Contact forces on a line: energy bounds for AABBC with masses 4 : 1 : 1

Particles on a continuous line, at zero total momentum, have H = Σpᵢ²/2mᵢ − Σgᵢⱼ δ(xᵢ − xⱼ), with ħ = 1, masses m_A = 4, m_B = 1 and m_C = 1, and couplings g_AA = 3, g_AB = 1, g_AC = 2, g_BB = 0 and g_BC = 2. Like particles are bosons. Bound the bottom E of the spectrum of AABBC, and test its stability.

Bounds given as decimals are rounded outwards (lower ones down, upper ones up), and decimal values of ε down. Percentages come from the printed numbers.

Pairs. If the kinetic energy is shared out as Σaᵢⱼpᵢⱼ², with pᵢⱼ conjugate to xᵢ − xⱼ, each attractive pair contributes at least −g²/4a. With μ the reduced mass, the naive a = 1/(8μ) drops the pairs' overall motion, and Hall and Post's a = (mᵢ + mⱼ)/(2μΣm) does not. Their optimized version also mixes spectators' momenta into each pᵢⱼ (particles are numbered alphabetically). Percentages are gaps to the best upper bound, relative to its size.
The attractive pairs AA, AB, AC and BC get a = (1/16, 5/32, 5/32, 1/4) and E ≥ −36 + 4 × (−8/5) + 2 × (−32/5) + 2 × (−4) = −316/5 (166%), or a = (2/11, 25/88, 25/88, 2/11) and E ≥ −99/8 + 4 × (−22/25) + 2 × (−88/25) + 2 × (−11/2) ≥ −33.94 (43%). With p₁₂ = (p₁ − p₂)/2, p₁₃ = (p₁ − p₃)/2 + (73/176)p₂ + (67/176)p₄ + (61/176)p₅, p₁₅ = (p₁ − p₅)/2 + (11/32)p₂ + (7/32)(p₃ + p₄) and p₃₅ = (p₃ − p₅)/2 − (20/109)(p₁ + p₂) − (23/109)p₄, the shares can be a = (0.2309, 0.1887, 0.2774, 0.4077), rounded down, and E ≥ −27.16 (14%).

Orderings. Cut space into the orderings of the particles, and split each contact's g into shares y and y′ for the two orderings that meet there. In one ordering, give the particles numbers u that step up by y from left to right. Completing the squares |∂ᵢΨ + 2mᵢuᵢΨ|², with Σmu shifted to 0, absorbs those shares and leaves the energy ε = −2[Σmu² − (Σmu)²/Σm], so E ≥ min ε. One choice is y = g/2. Another is Barta's, 2mᵢuᵢ = −∂ᵢ ln ψ for ψ = exp(−Σκᵢⱼ|xᵢ − xⱼ|) with κ = μg, and then ε is ψ's local energy. Mirror images are counted together.
Here κ = 6 (AA), 4/5 (AB), 8/5 (AC), 0 (BB) and 1 (BC).
ordering | ε for y = g/2 | 2mu from ψ | its ε
AABBC | −234/11 | −46/5, 14/5, 3/5, 3/5, 26/5 | −636/25
AABCB | −386/11 | −46/5, 14/5, 3/5, 16/5, 13/5 | −506/25
AACBB | −394/11 | −46/5, 14/5, 6/5, 13/5, 13/5 | −476/25
ABABC | −136/11 | −46/5, −1, 22/5, 3/5, 26/5 | −136/5
ABACB | −199/11 | −46/5, −1, 22/5, 16/5, 13/5 | −22
ABBAC | −89/11 | −46/5, −1, −1, 6, 26/5 | −148/5
ABBCA | −298/11 | −46/5, −1, −1, 2, 46/5 | −604/25
ABCAB | −353/11 | −46/5, −1, 0, 38/5, 13/5 | −542/25
ABCBA | −40 | −46/5, −1, 0, 1, 46/5 | −554/25
ACABB | −257/11 | −46/5, −2, 6, 13/5, 13/5 | −596/25
ACBAB | −346/11 | −46/5, −2, 1, 38/5, 13/5 | −592/25
BAABC | −269/11 | −13/5, −38/5, 22/5, 3/5, 26/5 | −668/25
BAACB | −346/11 | −13/5, −38/5, 22/5, 16/5, 13/5 | −538/25
BABAC | −115/11 | −13/5, −38/5, −1, 6, 26/5 | −728/25
BACAB | −25 | −13/5, −38/5, 0, 38/5, 13/5 | −106/5
BBAAC | −234/11 | −13/5, −13/5, −6, 6, 26/5 | −732/25
Halving is limited by ABCBA, where u = (0, 1/2, 3/2, 5/2, 3) and E ≥ −2[179/4 − (33/2)²/11] = −40 (68%). Barta's choice is limited by ABBAC, and gives E ≥ −148/5 (24%).

Best shares. Maximizing min ε, with y + y′ ≥ g at each contact, is a convex problem, whose solution is rounded here. The last column compares its multipliers with the orderings' probabilities in the best one-term trial state, each rounded so that they add up to 1.
ordering | y | ε | probability
AABBC | 1.5, 0.087, 0, 1.971 | −23.92 | 0.052 / 0.049
AABCB | 1.5, −0.037, 1.421, 0.029 | −23.92 | 0.073 / 0.082
AACBB | 1.5, 0.685, 0.579, 0 | −23.92 | 0.082 / 0.091
ABABC | 0.696, 0.913, −0.095, 1.984 | −23.93 | 0.035 / 0.034
ABACB | 0.606, 1.037, 1.142, 0.016 | −23.92 | 0.051 / 0.056
ABBAC | 0.657, 0, 1.095, 1.593 | −23.92 | 0.019 / 0.018
ABBCA | 0.565, 0, 1.342, 0.407 | −23.92 | 0.009 / 0.009
ABCAB | 0.53, 0.771, 0.858, 0.48 | −23.94 | 0.032 / 0.034
ABCBA | 0.52, 0.658, 0.658, 0.52 | −23.94 | 0.005 / 0.005
ACABB | 0.635, 1.315, 0.598, 0 | −23.91 | 0.059 / 0.057
ACBAB | 0.51, 1.229, 0.402, 0.435 | −23.92 | 0.031 / 0.031
BAABC | 0.304, 1.5, −0.101, 1.868 | −23.93 | 0.125 / 0.113
BAACB | 0.394, 1.5, 1.017, 0.132 | −23.92 | 0.173 / 0.189
BABAC | 0.343, 0.526, 1.101, 1.49 | −23.91 | 0.067 / 0.061
BACAB | 0.47, 0.983, 0.983, 0.47 | −23.91 | 0.052 / 0.057
BBAAC | 0, 0.474, 1.5, 1.365 | −23.92 | 0.135 / 0.114
So E ≥ −23.94, and with six decimals in y, E ≥ −23.92 (0.59%, 0.1 s).

Upper bounds. The state exp(−Σ c × gap between neighbours) is continuous if each rate c depends only on the two groups that the gap separates, and an ordering then has weight Π1/c, as does its mirror image.
Barta's ψ has c = 46/5 (A|ABBC), 13/5 (B|AABC), 26/5 (C|AABB), 32/5 (AA|BBC), 51/5 (AB|ABC), 56/5 (AC|ABB), 26/5 (BB|AAC) and 29/5 (BC|AAB), and the weighted mean of its ε gives E ≤ −23.59. Rates (9.4, 2.8, 4.7, 6.9, 10, 11, 5.4, 6) give −23.72, and a sum of six such terms gives −23.78 (12 s).

Result. The same method bounds the fragments, whose energies are the break-up thresholds. For the whole cluster, −23.92 ≤ E ≤ −23.78. The thresholds obey E(AABC) ≥ −19.25, E(AAC) + E(BB) ≥ −14.71, E(AABB) ≥ −12.14 and E(AAB) + E(BC) ≥ −11.57, and the rest are no lower than the last, so AABBC is stable by at least 4.5.